Local energies for hard-core bosons on a graph of seven sites and twelve bonds

The bonds ⟨ij⟩ are 1–2, 1–3, 2–3, 2–4, 2–5, 2–6, 3–5, 3–6, 3–7, 4–6, 5–6, 6–7. N bosons, at most one to a site, have H = Σ [V nᵢnⱼ − t(bᵢ†bⱼ + bⱼ†bᵢ)]. Enclose the lowest eigenvalue E₀ for
  (a) N = 2; t = 1; V = 1
  (b) N = 2; t = 1; V = 6
  (c) N = 2; t = 2; V = 3

Bounds are rounded outwards (lower ones down, upper ones up). Percentages come from the rounded numbers as printed.

(a) No off-diagonal element is positive, so by Perron–Frobenius some ground state is nonnegative and has every symmetry. Up to the site permutations (1 4 7)(2 6 3) and (1 4)(3 6), the amplitudes (with their weights) are ψ₁ on 1100000 (6), ψ₂ on 1001000 (3), ψ₃ on 1000100 (3), ψ₄ on 1000010 (3), ψ₅ on 0110000 (3), ψ₆ on 0100100 (3). The weight w counts the configurations that share an amplitude. H is symmetric for the squared norm Σ wψ², and ⟨H⟩ = Σ wψ(Hψ)/Σ wψ². On the amplitudes, H acts as
  (Hψ)₁ = −ψ₂ − ψ₃ − ψ₄ − ψ₅
  (Hψ)₂ = −2ψ₁ − 2ψ₄
  (Hψ)₃ = −2ψ₁ − ψ₄ − 2ψ₆
  (Hψ)₄ = −2ψ₁ − 2ψ₂ − ψ₃ − 2ψ₅
  (Hψ)₅ = −2ψ₁ − 2ψ₄ − ψ₅ − 2ψ₆
  (Hψ)₆ = −2ψ₃ − 2ψ₅ − ψ₆
The row sums are −4, −4, −5, −7, −7, −5, so E₀ ≥ −7 (Gershgorin).

For any positive ψ, the lowest level is a weighted average of the entry-by-entry ratios Hψ/ψ, as the overlap of ψ with that nonnegative ground state shows. So the least ratio is a lower bound (Barta), while ⟨H⟩ is an upper bound. ψ = (3, 3, 4, 5, 5, 4) gives Hψ = (−17, −16, −19, −26, −29, −22), with ratios of about −5.67, −5.33, −4.75, −5.2, −5.8, −5.5. The least gives E₀ ≥ −29/5 = −5.8, and ⟨H⟩ = (−306 − 144 − 228 − 390 − 435 − 264)/(54 + 27 + 48 + 75 + 75 + 48) = −589/109 ≤ −5.4036.

ψ = (7, 7, 8, 11, 12, 9) gives Hψ = (−38, −36, −43, −60, −66, −49), with ratios of about −5.43, −5.14, −5.375, −5.45, −5.5, −5.44. The least gives E₀ ≥ −11/2 = −5.5, and ⟨H⟩ = (−1596 − 756 − 1032 − 1980 − 2376 − 1323)/(294 + 147 + 192 + 363 + 432 + 243) = −3021/557 ≤ −5.4236.

ψ = (36, 35, 41, 57, 63, 47) gives Hψ = (−196, −186, −223, −309, −343, −255), with ratios of about −5.44, −5.31, −5.44, −5.42, −5.44, −5.43. The least gives E₀ ≥ −49/9 ≥ −5.4445, and ⟨H⟩ = (−42336 − 19530 − 27429 − 52839 − 64827 − 35955)/(7776 + 3675 + 5043 + 9747 + 11907 + 6627) ≤ −5.4252.

Hence −5.4445 ≤ E₀ ≤ −5.4252, a gap of 0.36% of the trial energy's depth below the best unsymmetrized configuration (at 0). Numerically (uncertified) E₀ ≈ −5.4255, so the lower bound has 98% of the slack.

(b) Now
  (Hψ)₁ = 5ψ₁ − ψ₂ − ψ₃ − ψ₄ − ψ₅
  (Hψ)₂ = −2ψ₁ − 2ψ₄
  (Hψ)₃ = −2ψ₁ − ψ₄ − 2ψ₆
  (Hψ)₄ = −2ψ₁ − 2ψ₂ − ψ₃ − 2ψ₅
  (Hψ)₅ = −2ψ₁ − 2ψ₄ + 4ψ₅ − 2ψ₆
  (Hψ)₆ = −2ψ₃ − 2ψ₅ + 4ψ₆
The row sums are 1, −4, −5, −7, −2, 0, so E₀ ≥ −7.

ψ = (1, 2, 2, 3, 2, 1) gives Hψ = (−4, −8, −7, −12, −2, −4), with ratios −4, −4, −3.5, −4, −1, −4. The least gives E₀ ≥ −4, and ⟨H⟩ = (−24 − 48 − 42 − 108 − 12 − 12)/(6 + 12 + 12 + 27 + 12 + 3) = −41/12 ≤ −3.4166.

ψ = (6, 13, 11, 18, 8, 5) gives Hψ = (−20, −48, −40, −65, −26, −18), with ratios of about −3.33, −3.69, −3.64, −3.61, −3.25, −3.6. The least gives E₀ ≥ −48/13 ≥ −3.6924, and ⟨H⟩ = (−720 − 1872 − 1320 − 3510 − 624 − 270)/(216 + 507 + 363 + 972 + 192 + 75) = −2772/775 ≤ −3.5767.

ψ = (26, 59, 49, 80, 34, 22) gives Hψ = (−92, −212, −176, −287, −120, −78), with ratios of about −3.54, −3.59, −3.59, −3.59, −3.53, −3.55. The least gives E₀ ≥ −212/59 ≥ −3.5933, and ⟨H⟩ = (−14352 − 37524 − 25872 − 68880 − 12240 − 5148)/(4056 + 10443 + 7203 + 19200 + 3468 + 1452) ≤ −3.5794.

Hence −3.5933 ≤ E₀ ≤ −3.5794, a gap of 0.39% of the trial energy's depth below the best unsymmetrized configuration (at 0). Numerically E₀ ≈ −3.5795, so the lower bound has over 99% of the slack.

(c) Now
  (Hψ)₁ = ψ₁ − 2ψ₂ − 2ψ₃ − 2ψ₄ − 2ψ₅
  (Hψ)₂ = −4ψ₁ − 4ψ₄
  (Hψ)₃ = −4ψ₁ − 2ψ₄ − 4ψ₆
  (Hψ)₄ = −4ψ₁ − 4ψ₂ − 2ψ₃ − 4ψ₅
  (Hψ)₅ = −4ψ₁ − 4ψ₄ − ψ₅ − 4ψ₆
  (Hψ)₆ = −4ψ₃ − 4ψ₅ − ψ₆
The row sums are −7, −8, −10, −14, −13, −9, so E₀ ≥ −14.

ψ = (3, 3, 4, 5, 5, 4) gives Hψ = (−31, −32, −38, −52, −53, −40), with ratios of about −10.33, −10.67, −9.5, −10.4, −10.6, −10. The least gives E₀ ≥ −32/3 ≥ −10.6667, and ⟨H⟩ = (−558 − 288 − 456 − 780 − 795 − 480)/(54 + 27 + 48 + 75 + 75 + 48) = −1119/109 ≤ −10.2660.

ψ = (49, 52, 59, 83, 83, 61) gives Hψ = (−505, −528, −606, −854, −855, −629), with ratios of about −10.31, −10.15, −10.27, −10.29, −10.30, −10.31. The least gives E₀ ≥ −629/61 ≥ −10.3115, and ⟨H⟩ = (−148470 − 82368 − 107262 − 212646 − 212895 − 115107)/(14406 + 8112 + 10443 + 20667 + 20667 + 11163) ≤ −10.2828.

Hence −10.3115 ≤ E₀ ≤ −10.2828, a gap of 0.28% of the trial energy's depth below the best unsymmetrized configuration (at 0). Numerically E₀ ≈ −10.2830, so the lower bound has over 99% of the slack.